Proving Temple's hypothesis for ¹Σ⁺, ³Σ⁺ and ³Π in BLiH⁷⁺ (line, R = 0.8 bohr)

Two electrons move in the continuum around fixed nuclei: Li, B and H lie on a line in that order, with spacing R, where R = 0.8. In atomic units Ĥ = h₁ + h₂ + 1/r₁₂, with h = −∇²/2 − 3/r_Li − 5/r_B − 1/r_H. Energies omit the nuclear repulsion, 5/0.8 + 15/0.8 + 3/1.6 = 26.875. The point group is C∞v, of whose rotations about the z axis only multiples of 45° are used to sort the states. In each of the sectors ¹Σ⁺ (totally symmetric), ³Σ⁺ and ³Π (transforming like x), the levels are E₀ ≤ E₁ ≤ …, with each multiplet counted once. How much repulsion must a bound on E₁ keep for Temple's inequality to bound E₀?

Bounds are rounded outwards (lower ones and ρ down, upper ones up). Gaps and widths come from the printed numbers, and the gaps are rounded up.

For a normalized ψ of K symmetrized correlated Gaussians, λ = ⟨Ĥ⟩ is an upper bound and r = (Ĥ − λ)ψ is the residual. If λ < ρ ≤ E₁, then (Ĥ − E₀)(Ĥ − ρ) ≥ 0, which gives Temple's E₀ ≥ λ − ‖r‖²/(ρ − λ). Even with half its kinetic energy, h is certified to stay above −32. So with T the electrons' kinetic energy and any s > 0, Ĥ + c ≥ (T + s)/2 for c = 64 + s/2. Dividing the product by Ĥ + c discounts the residual's short wavelengths, and gives the weighted bound E₀ ≥ λ − μ(ρ + c)/(ρ − λ) for a certified μ ≥ 2⟨r|(T + s)⁻¹|r⟩. Both norms are rounded up far enough to cover the rounding of λ.

The states of h below −1.95 are counted by the eigenvalues above 1 of its Birman–Schwinger kernel. Expanding that in 1950 Sturmians, with a bound on the rest, shows that eigenvalue number 31 is at most 0.967, so there are only 30: 10×σ + 6×π + 3×δ + φ. Gaussian orbitals |i⟩ approximate those, and 3×σ + 2×π more, marked °, allow for correlation. Bounds on their residuals prove h ≥ Σ eᵢ|i⟩⟨i| − 1.95(1 − P), where P projects on all 37. These are the main ones used below, with their radius about the centre of charge, their mean inverse distance from each kind of centre (which shows where they sit) and their e:

orbital | √⟨r²⟩ | ⟨1/r_Li⟩ | ⟨1/r_B⟩ | ⟨1/r_H⟩ | e
1σ | 0.382 | 1.34 | 4.93 | 1.21 | −17.583
2σ | 0.731 | 3.22 | 1.58 | 0.75 | −10.681
1π | 0.865 | 1.13 | 1.49 | 0.90 | −7.069
3σ | 1.07 | 0.80 | 1.55 | 1.81 | −6.823
4σ | 1.1 | 1.24 | 1.15 | 0.96 | −5.159
5σ | 1.6 | 1.12 | 0.87 | 0.58 | −4.451
2π | 1.3 | 0.98 | 0.94 | 0.82 | −4.439
3π | 1.9 | 0.64 | 0.78 | 0.61 | −3.587
6σ | 2.1 | 0.50 | 0.79 | 0.80 | −3.383
5π | 2.6 | 0.55 | 0.53 | 0.47 | −2.483
9σ | 2.8 | 0.59 | 0.50 | 0.38 | −2.477
10σ | 3.5 | 0.34 | 0.47 | 0.47 | −2.030
11σ° | 1.3 | 2.61 | 2.19 | 0.86 | −1.105
12σ° | 1.4 | 1.52 | 1.51 | 1.47 | −0.826
7π° | 1.4 | 1.65 | 1.33 | 0.76 | −0.697
8π° | 1.5 | 1.02 | 2.28 | 0.91 | −0.102
13σ° | 1.4 | 0.96 | 4.33 | 1.18 | 0.479

Without repulsion a configuration has its bare energy, the sum of its e. A state with an electron outside P is only known to lie above −17.583 − 1.95 = −19.533, a ceiling on every bound from these orbitals. Bazley's projection restores part of the repulsion: by Cauchy–Schwarz, 1/r₁₂ is at least the operator that is (Q r₁₂ Q)⁻¹ on a set Q of configurations and 0 elsewhere, so that replacement lowers every level. A bound is set either by an eigenvalue of the matrix inside Q or by something left outside. Q starts from the lowest two configurations. Each later step adds the lowest one outside if that holds the bound down, and otherwise the one that gains most at that step. The first few give a certificate: with their bare energies D on a diagonal and a rounded matrix M ≥ Q r₁₂ Q, completing squares in D + M⁻¹ − x leaves as many negative ones as there are eigenvalues below x. That is done with the exact M⁻¹ and shown rounded, without terms under 0.0005, and rounding M and x can leave it a little below the table's row for the same configurations. The conclusions use each table's last row, and not these short certificates. Each table also shows how far below λ the two bounds on E₀ fall with that ρ, rounded up.

¹Σ⁺ has 13·14/2 (σ⊗σ) + 8·9/2 (π⊗π) + 3·4/2 (δ⊗δ) + 1·2/2 (φ⊗φ) = 134 configurations. With K = 256 (39 s), λ = −32.2497738, ‖r‖² = 2.57, s = 20, c = 74 and μ = 3.45×10⁻⁶.

added to Q | its bare energy | ρ set by | ρ | ρ − λ | Temple gap | weighted gap
nothing |  | 1σ 2σ | −28.264 | 3.9857738 | 0.645 | 0.0000396
(1σ)² | −17.583 − 17.583 = −35.166 | 1σ 2σ | −28.264 | 3.9857738 | 0.645 | 0.0000396
1σ 2σ | −17.583 − 10.681 = −28.264 | Q's matrix | −26.970 | 5.2797738 | 0.487 | 0.0000308
1σ 5σ | −17.583 − 4.451 = −22.034 | Q's matrix | −26.930 | 5.3197738 | 0.484 | 0.0000306
1σ 12σ° | −17.583 − 0.826 = −18.409 | Q's matrix | −26.910 | 5.3397738 | 0.482 | 0.0000305
1σ 9σ | −17.583 − 2.477 = −20.060 | Q's matrix | −26.890 | 5.3597738 | 0.480 | 0.0000304
1σ 11σ° | −17.583 − 1.105 = −18.688 | Q's matrix | −26.870 | 5.3797738 | 0.478 | 0.0000303
all 134 |  | Q's matrix | −26.768 | 5.4817738 | 0.469 | 0.0000298

Dropping the repulsion already gives ρ > λ. For the first three, with x = −26.931:

rows of M | rows of M⁻¹, to four decimals | diagonal of D + M⁻¹ − x
0.447  −0.098  −0.022 | 2.3060  0.2986  0.0695 | −5.9290
−0.098  0.803  −0.199 | 0.2986  1.3240  0.1703 | −0.0090
−0.022  −0.199  1.586 | 0.0695  0.1703  0.6528 | 5.5498

The quadratic form is about −5.929(v₁ − 0.050v₂ − 0.012v₃)² + 5.551(v₃ + 0.031v₂)² + 0.0006v₂². Outside Q nothing is below 1σ 3σ at −24.406, so E₁ ≥ −26.931, against the table's −26.930.

³Σ⁺ has 13·12/2 (σ⊗σ) + 8·7/2 (π⊗π) + 3·2/2 (δ⊗δ) = 109 configurations. With K = 256 (38 s), λ = −27.001236, ‖r‖² = 2.38, s = 20, c = 74 and μ = 9.25×10⁻⁶.

added to Q | its bare energy | ρ set by | ρ | ρ − λ | Temple gap | weighted gap
nothing |  | 1σ 3σ | −24.406 | 2.595236 | 0.918 | 0.000177
1σ 2σ | −17.583 − 10.681 = −28.264 | 1σ 3σ | −24.406 | 2.595236 | 0.918 | 0.000177
1σ 3σ | −17.583 − 6.823 = −24.406 | Q's matrix | −23.400 | 3.601236 | 0.661 | 0.000130
1σ 6σ | −17.583 − 3.383 = −20.966 | Q's matrix | −23.370 | 3.631236 | 0.656 | 0.000129
1σ 13σ° | −17.583 + 0.479 = −17.104 | Q's matrix | −23.348 | 3.653236 | 0.652 | 0.000129
1σ 10σ | −17.583 − 2.030 = −19.613 | Q's matrix | −23.326 | 3.675236 | 0.648 | 0.000128
2σ 3σ | −10.681 − 6.823 = −17.504 | Q's matrix | −23.319 | 3.682236 | 0.647 | 0.000128
all 109 |  | Q's matrix | −23.285 | 3.716236 | 0.641 | 0.000127

Dropping the repulsion already gives ρ > λ. For the first three, with x = −23.372:

rows of M | rows of M⁻¹, to four decimals | diagonal of D + M⁻¹ − x
0.892  −0.035  −0.005 | 1.1228  0.0417  0.0086 | −3.7692
−0.035  0.997  −0.261 | 0.0417  1.0414  0.1412 | 0.0074
−0.005  −0.261  1.927 | 0.0086  0.1412  0.5381 | 2.9441

The quadratic form is about −3.769(v₁ − 0.011v₂ − 0.002v₃)² + 2.944(v₃ + 0.048v₂)² + 0.0011v₂². Outside Q nothing is below 1σ 4σ at −22.742, so E₁ ≥ −23.372, against the table's −23.370.

³Π has 13·8 (σ⊗π) + 8·3 (π⊗δ) + 3·1 (δ⊗φ) = 131 configurations. With K = 256 (60 s), λ = −23.384439, ‖r‖² = 2.70, s = 20, c = 74 and μ = 3.29×10⁻⁵. This ψ also reaches ³Φ, which Bazley's bound puts above −19.533.

added to Q | its bare energy | ρ set by | ρ | ρ − λ | Temple gap | weighted gap
nothing |  | 1σ 2π | −22.022 | 1.362439 | 1.99 | 0.001256
1σ 1π | −17.583 − 7.069 = −24.652 | 1σ 2π | −22.022 | 1.362439 | 1.99 | 0.001256
1σ 2π | −17.583 − 4.439 = −22.022 | Q's matrix | −21.241 | 2.143439 | 1.26 | 0.000810
1σ 5π | −17.583 − 2.483 = −20.066 | Q's matrix | −21.215 | 2.169439 | 1.25 | 0.000801
1σ 7π° | −17.583 − 0.697 = −18.280 | Q's matrix | −21.189 | 2.195439 | 1.23 | 0.000792
1σ 8π° | −17.583 − 0.102 = −17.685 | Q's matrix | −21.187 | 2.197439 | 1.23 | 0.000791
3σ 2π | −6.823 − 4.439 = −11.262 | Q's matrix | −21.185 | 2.199439 | 1.23 | 0.000791
all 131 |  | Q's matrix | −21.173 | 2.211439 | 1.23 | 0.000786

Dropping the repulsion already gives ρ > λ. For the first three, with x = −21.216:

rows of M | rows of M⁻¹, to four decimals | diagonal of D + M⁻¹ − x
0.906  −0.073  −0.019 | 1.1096  0.0682  0.0188 | −2.3264
−0.073  1.289  −0.368 | 0.0682  0.8146  0.1225 | 0.0086
−0.019  −0.368  2.458 | 0.0188  0.1225  0.4253 | 1.5753

The quadratic form is about −2.326(v₁ − 0.029v₂ − 0.008v₃)² + 1.575(v₃ + 0.078v₂)² + 0.0010v₂². Outside Q nothing is below 1σ 3π at −21.170, so E₁ ≥ −21.216, against the table's −21.215.

Below, E₀ is enclosed by λ and the smallest gap. Separate Ritz calculations bound E₁ from above. The width of E₀'s enclosure is given relative to the ionization energy (the ion's ground energy, from a separate trial function, less this level's upper bound: −17.576 + 32.249 = 14.673 for ¹Σ⁺, −17.576 + 27.001 = 9.425 for ³Σ⁺, −17.576 + 23.384 = 5.808 for ³Π).

sector | leading configurations of E₀ → E₁ (uncertified) | E₀ | width | E₁ | E₁ − E₀
¹Σ⁺ | (1σ)² (98%) → 1σ 2σ (98%) | [−32.2498036, −32.2497738] | 0.00020% | [−26.768, −26.653] | [5.481, 5.597]
³Σ⁺ | 1σ 2σ (over 99%) → 1σ 3σ (99%) | [−27.001363, −27.001236] | 0.0013% | [−23.285, −23.251] | [3.716, 3.751]
³Π | 1σ 1π (98%) → 1σ 2π (98%) | [−23.385225, −23.384439] | 0.014% | [−21.173, −21.133] | [2.211, 2.253]

The second Ritz value of ψ's Gaussians, −26.651 in ¹Σ⁺, −23.236 in ³Σ⁺ and −21.121 in ³Π, is above E₁ and would be a false ρ. The lowest triplet is ³Σ⁺, as the same methods give ³Π ≥ −23.385225, ³Δ ≥ −20.735 and at least −19.533 in every other sector.